Bound states of a waveguide link with two leads

· A ·
B C D
↓ · ↓

The lettered columns are 3, 3 and 3 wide, and the rows, from the top, 2 and 3 high. Each arrow continues its row or column to infinity. With hard walls, bound the eigenvalues λₙ of −∇² below the continuum.

Bounds are rounded outwards (lower ones down, upper ones up). Gaps and binding energies come from the printed numbers.

The leads are 3 wide, so the continuum's edge is π²/9 = 1.096623. Cutting off the leads and separating these pieces, with Neumann conditions on all sides that aren't entirely wall, can only lower any level that lies below the edge:

piece | size | hard on | levels/π²
A | 3×2 | left, right, top | too high: (1/3)² + (1/4)² = 25/144
BCD | 9×3 | left, right | (1/9)² + 0 = 1/81; (2/9)² + 0 = 4/81; too high: (1/3)² + 0 = 1/9

With two values below 1/9, at most two levels lie there. Hard walls around BCD give 10/81, too high to show binding.

Cut each lead off. A hard wall at the cut raises the levels. A Robin wall with the coefficient κ = √(t − ε), where t is that lead's threshold, can only lower any level that lies below the energy ε. With ε at the edge, finite elements (Lehmann–Goerisch from below, Ritz from above) bracket the count:

lead kept, in widths | Robin levels ≥ | hard levels ≤ | count | time
0 | 0.7614, 0.9736, 1.353 | 0.9278, 1.548 | 1 to 2 | 0.3 s
1/2 | 0.8285, 1.036, 1.250 | 0.8582, 1.199 | 1 to 2 | 0.4 s
3/2 | 0.8415, 1.058, 1.157 | 0.8432, 1.093, 1.286 | 2 | 0.4 s

Putting ε at each level gives the lower bounds below, and trial tails that decay at the rate κ give the upper ones. Binding is the edge minus the upper bound.

n | κ | lower | upper | binding/edge | gap/binding
1 | 0.5041 | 0.842365 | 0.842387 | 23.2% | 0.0087%
2 | 0.1654 | 1.06920 | 1.06924 | 2.50% | 0.15%

So exactly two levels lie below the edge. The maps give the trial probabilities in percent (uncertified), with the sign of ψ, or ± where both signs matter.

n = 1, with 7% in the leads:
 ·  6  ·
17 53 17

n = 2, with 53% in the leads:
  ·  <1   ·
+21  ±5 −21